Beyond T2 with three-electron density matrices: glyoxylic acid (C₂H₂O₃) with its H1–O1–C1–O2 dihedral at 60°, (6e, 6o)

The model geometry is planar Cs, with these bond lengths in Å: C1–O1 1.32; C1–O2 1.20; C1–C2 1.53; C2–O3 1.19; O1–H1 0.97; C2–H2 1.10. Angles: O1–C1–C2 113°, O2–C1–C2 123°, O3–C2–C1 125°, H2–C2–C1 112°, H1–O1–C1 112°. Dihedrals: O1–C1–C2–O3 0°, H1–O1–C1–C2 180°. From there the two halves turn rigidly about C1–O1, until the dihedral H1–O1–C1–O2 is 60°. H is the Coulomb Hamiltonian of 6 electrons in the 6 natural orbitals of a singlet CASSCF/6-31G solution, with 16 inner orbitals kept full. This finite model is defined by its integrals in double precision, and its lower bounds say nothing about the continuum.

Orbitals (main atomic weights):
1: σ(C1–O1); O1 2p 50%, C1 2s 23%
2: σ(C1–C2); C1 2p 38%, C2 2p 28%, O1 2p 13%
3: π(C1–O2); O2 2p 63%, C1 2p 34%
4: π*(C1–O2); C1 2p 55%, O2 2p 36%
5: σ*(C1–O1, C1–C2); C1 2s 36%, C2 2p 19%, C1 2p 12%
6: σ*(C1–O1, C1–C2); C1 2p 49%, O1 2p 16%, C2 2p 9%

The determinant Φ with occupations |222000⟩ lies at −301.3048 hartree. E is H's lowest singlet eigenvalue, in millihartree (mEh) from there, and −E will be called the correlation energy. How much of the gap that the two-electron conditions leave do the four three-electron conditions close, and which of them matter?

Energy bounds are rounded outwards (lower ones down, upper ones up). The gaps and percentages that follow come from the printed numbers.

⟨H⟩ is linear in the one- and two-electron density matrices (the moments), so its minimum under conditions that every state obeys is a lower bound, here certified in interval arithmetic. The minimizing moments are called the optimum. With annihilators a, occupations n = a†a and their total N, ⟨B†B⟩ ≥ 0 for any linear combination B of monomials aa (D), a†a† (Q) or a†a (G). For aaa (T1) or a†aa (T2), the three-electron terms cancel in ⟨B†B + BB†⟩ ≥ 0. The moments are spin-invariant, and obey the sum rules ⟨X(N − 6)⟩ = ⟨XS_z⟩ = 0 for X = 1 or a†a.

Full CI (175 singlet functions) gives a state Ψ with the leading weights |222000⟩ 0.940, |220200⟩ 0.041, |112011⟩ 0.0043, |202020⟩ 0.0031, |202002⟩ 0.0024, |022020⟩ 0.0023. Ψ proves E ≤ −76.9338 and is numerically exact, so a lower bound's gap to that is its own slack. With two-electron moments alone:
conditions | E ≥ | gap | gap over −E | seconds
DQG | −81.97 | 5.0362 | 6.5% | 0.3
DQG+T1 | −77.441 | 0.5072 | 0.66% | 0.5
DQG+T1+T2 | −76.9682 | 0.0344 | 0.045% | 2.5

T1 and T2 each ask only that a sum of two squares be positive. With three-electron moments as further unknowns, each square can be held positive alone: ⟨B†B⟩ ≥ 0 for B of type aaa (D3) and a†a†a† (Q3), which add up to T1, and a†aa (E3) and a†a†a (F3), which add up to T2. The sum rules, now also with X = a†a†aa, tie the 20 electron triples to the 15 pairs. The unknowns grow from 372 to 3,067, and the new conditions are matrices of these sizes.
operators | size
D3, Q3, spin 1/2 | 70
D3, Q3, spin 3/2 | 20
E3, F3, spin 1/2 | 216
E3, F3, spin 3/2 | 90

Each line below adds some of them to DQG+T1+T2. An eigenvalue is the least value of a condition's mean square over B with coefficients of norm 1, and the last column has those below −10⁻⁵ of the conditions left out, at the optimum found. That optimum is uncertified. Its three-electron moments do not enter ⟨H⟩ and need not be unique, so one violated inequality can sometimes be mended at no cost, even where the whole condition cannot.
added | E ≥ | gap over −E | share of the DQG+T1+T2 gap closed | seconds | eigenvalues
D3 and Q3 | −76.9665 | 0.043% | 4.9% | 38 | E3 −0.00042, F3 −0.00043
E3 | −76.9389 | 0.0066% | 85% | 49 | Q3 −0.00007, F3 −0.00008
F3 | −76.9390 | 0.0068% | 85% | 54 | D3 −0.00008, E3 −0.00011
E3 and F3 | −76.9344 | 0.00078% | 98% | 59 | –
all four | −76.9343 | 0.00065% | 99% | 61 | –

With D3 and Q3, the optimum violates F3, for example on orbitals 1 [σ(C1–O1)], 2 [σ(C1–C2)] and 3 [π(C1–O2)]. Take B₁ = a†₁↑a†₃↑a₁↓ and B₂ = a†₂↑a†₃↑a₂↓.
rounded mean of | Ψ | optimum
B₁†B₁ = (1−n₁↑)n₁↓(1−n₃↑) = n₁↓ − n₁↑n₁↓ − n₁↓n₃↑ + n₁↑n₁↓n₃↑ | 0.00013 | 0.00007
B₂†B₂ = (1−n₂↑)n₂↓(1−n₃↑) | 0.00013 | 0.00005
B₁†B₂ = (1−n₃↑)a†₁↓a†₂↑a₂↓a₁↑ | −0.00011 | −0.00011
In the last column the cross term's size exceeds the Cauchy–Schwarz limit √(0.00007×0.00005) = 0.00006. For B = B₁ + B₂, ⟨B†B⟩ = 0.00007 + 0.00005 − 2×0.00011 = −0.00010, against 0.00004 in Ψ. T2 lets this pass, because the optimum's ⟨BB†⟩ is about 0.00058, which makes up for it. Imposing this 2×2 block alone gains next to nothing.

The optima can be compared with Ψ. In this selection, n with no arrow counts both spins, and S is an orbital's spin.
rounded mean of | Ψ | all four | DQG+T1+T2 | DQG
n₁ | 1.983 | 1.983 | 1.983 | 1.980
n₂ | 1.980 | 1.980 | 1.980 | 1.979
n₃ | 1.915 | 1.915 | 1.915 | 1.911
n₄ | 0.086 | 0.086 | 0.086 | 0.089
n₅ | 0.021 | 0.021 | 0.021 | 0.022
n₆ | 0.016 | 0.016 | 0.016 | 0.019
a†₄↑a†₄↓a₃↓a₃↑ | −0.199 | −0.199 | −0.199 | −0.202
a†₅↑a†₅↓a₂↓a₂↑ | −0.057 | −0.057 | −0.057 | −0.065
a†₆↑a†₆↓a₂↓a₂↑ | −0.050 | −0.050 | −0.050 | −0.064
S₅·S₆ | −0.005 | −0.005 | −0.005 | −0.004

So −76.9343 ≤ E ≤ −76.9338. The three-electron conditions close the gap to 0.0005 mEh, for 24 times the run time.